Handy–Bessis bounds for a superconducting island with Josephson energy 2 cos φ + 2 cos 2φ − 30 sin 2φ

A superconducting island has H = 4n² + V in units of its charging energy e²/2C, with V = 2 cos φ + 2 cos 2φ − 30 sin 2φ. The phase φ has period 2π, and n = −i d/dφ counts Cooper pairs, with no cut-off. V has a local minimum of −31.4 at φ ≈ −2.33; a local minimum of −28.7 at φ ≈ 0.831; a local maximum of 28.6 at φ ≈ 2.38; a local maximum of 31.5 at φ ≈ −0.741. Bound the lowest level, E₀.

Bounds, including derived ones, are rounded outwards (lower ones down, upper ones up). Widths come from the printed numbers.

The lowest state has no node, so cₜ = ∫ψ cos tφ dφ and sₜ = ∫ψ sin tφ dφ are the moments of a positive measure. For a test function h, (H − E)h = R with
  R = −4h″ + (2 cos φ + 2 cos 2φ − 30 sin 2φ − E)h.
At E = E₀, ∫Rψ dφ = 0. Taking h = cos tφ and sin tφ gives
  cₜ₊₂ + cₜ₊₁ + [4t² − E]cₜ + cₜ₋₁ + cₜ₋₂ − 15sₜ₊₂ + 15sₜ₋₂ = 0
  15cₜ₊₂ − 15cₜ₋₂ + sₜ₊₂ + sₜ₊₁ + [4t² − E]sₜ + sₜ₋₁ + sₜ₋₂ = 0
With c₀ = 1, in terms of E, c₁, s₁ and c₂,
  s₂ = (−E + 2c₁ + 2c₂)/30
  s₃ = (450 + E + 2698c₁ − 450Ec₁ − 6840s₁ + 30Es₁ + 448c₂)/6780
  c₃ = (−2 + E + 438c₁ + 2Ec₁ − 60s₁ + 30Es₁ − 4c₂)/452
  s₄ = (101250 + 1920E − 113E² + 95160c₁ + 676Ec₁ − 6720s₁ + 3360Es₁ + 809310c₂ − 50624Ec₂)/766140
  c₄ = (50400 + 1807E − 113E² − 5410c₁ + 450Ec₁ + 60s₁ − 30Es₁ − 7454c₂ + 452Ec₂)/51076

Their Toeplitz matrix must be positive. Where that fails, some h has R > 0, which the integral above forbids at E₀. At E = −18.4,
  h = 6.5 + 4 cos φ + 3.8 sin φ + 6 sin 2φ − cos 3φ + sin 3φ − cos 4φ
  h″ = −4 cos φ − 3.8 sin φ − 24 sin 2φ + 9 cos 3φ − 9 sin 3φ + 16 cos 4φ
  R = 33.6 + 33.6 cos φ + 13.32 sin φ + 15 cos 2φ + 1.2 sin 2φ + 5.6 cos 3φ + 4.2 sin 3φ + 6.6 cos 4φ + 7 sin 4φ + 13 cos 5φ + 16 sin 5φ − cos 6φ + 15 sin 6φ
R is positive, with minimum 0.44 at φ ≈ −2.24. As h > 0 too, the local energy E + R/h exceeds E, and E₀ > −18.4 (Barta).
At E = −12,
  h = −3.7 + 0.4 cos 2φ − 5 sin 2φ + 0.4 sin 3φ + cos 4φ
  h″ = −1.6 cos 2φ + 20 sin 2φ − 3.6 sin 3φ − 16 cos 4φ
  R = 31 − 13 cos φ − 4.6 sin φ + 4.8 cos 2φ − 13.6 sin 2φ + 1.4 cos 3φ + 14.2 sin 3φ + 1.4 cos 4φ − 10.6 sin 4φ + 7 cos 5φ + 0.4 sin 5φ + cos 6φ − 15 sin 6φ
R is positive, with minimum 0.38 at φ ≈ 0.379. Here h changes sign at φ ≈ −0.940, −0.664, 2.12 and 2.87. Kept only where h < 0, so that hR < 0, the test function is a trial state of energy below E, so E₀ < −12.
The table has the best bounds found as more moments are used, each with an exactly checked h. Diagonalization guides the search for E. The interval's width is relative to the first excitation energy, E₁ − E₀ ≈ 2.53.

moments up to | matrix size | E₀ | width | seconds
harmonic 2 | 3 | [−31.5, 31.7] | 25 | 0.03
harmonic 4 | 5 | [−23.0, 0.4] | 9.2 | 0.03
harmonic 6 | 7 | [−18.0, −13.5] | 1.8 | 0.05
harmonic 8 | 9 | [−17.07, −16.68] | 0.15 | 0.05
harmonic 10 | 11 | [−16.930, −16.907] | 0.0091 | 0.06
harmonic 12 | 13 | [−16.91898, −16.91809] | 3.5×10⁻⁴ | 0.09
harmonic 14 | 15 | [−16.918550, −16.918524] | 1.0×10⁻⁵ | 0.1
harmonic 16 | 17 | [−16.91853703, −16.91853650] | 2.1×10⁻⁷ | 0.2

Let E* be the lowest level for V = 2 cos φ + cos 2φ − 30 sin 2φ. With test functions h,
  R = −4h″ + (2 cos φ + cos 2φ − 30 sin 2φ − E)h
  0.5cₜ₊₂ + cₜ₊₁ + [4t² − E]cₜ + cₜ₋₁ + 0.5cₜ₋₂ − 15sₜ₊₂ + 15sₜ₋₂ = 0
  15cₜ₊₂ − 15cₜ₋₂ + 0.5sₜ₊₂ + sₜ₊₁ + [4t² − E]sₜ + sₜ₋₁ + 0.5sₜ₋₂ = 0
  s₂ = (−E + 2c₁ + c₂)/30
  s₃ = (900 + E + 4498c₁ − 900Ec₁ − 13605s₁ + 30Es₁ + 899c₂)/13515
  c₃ = (−2 + 2E + 887c₁ + 2Ec₁ − 180s₁ + 60Es₁ − 4c₂)/901
At E = −25,
  h = 1500 + 300 cos φ + 300 sin φ − cos 2φ + 1000 sin 2φ
  h″ = −300 cos φ − 300 sin φ + 4 cos 2φ − 4000 sin 2φ
  R = 22799.5 + 7349 cos φ + 5050 sin φ + 1759 cos 2φ − 3700 sin 2φ + 4649 cos 3φ − 3350 sin 3φ + 14999.5 cos 4φ + 515 sin 4φ
R is positive, with minimum 990 at φ ≈ −2.35. Also h > 0, so E* > −25.
Moments up to harmonic 16 put E* in [−16.90351178, −16.90351125], and E* − E₀ in [0.01502472, 0.01502578].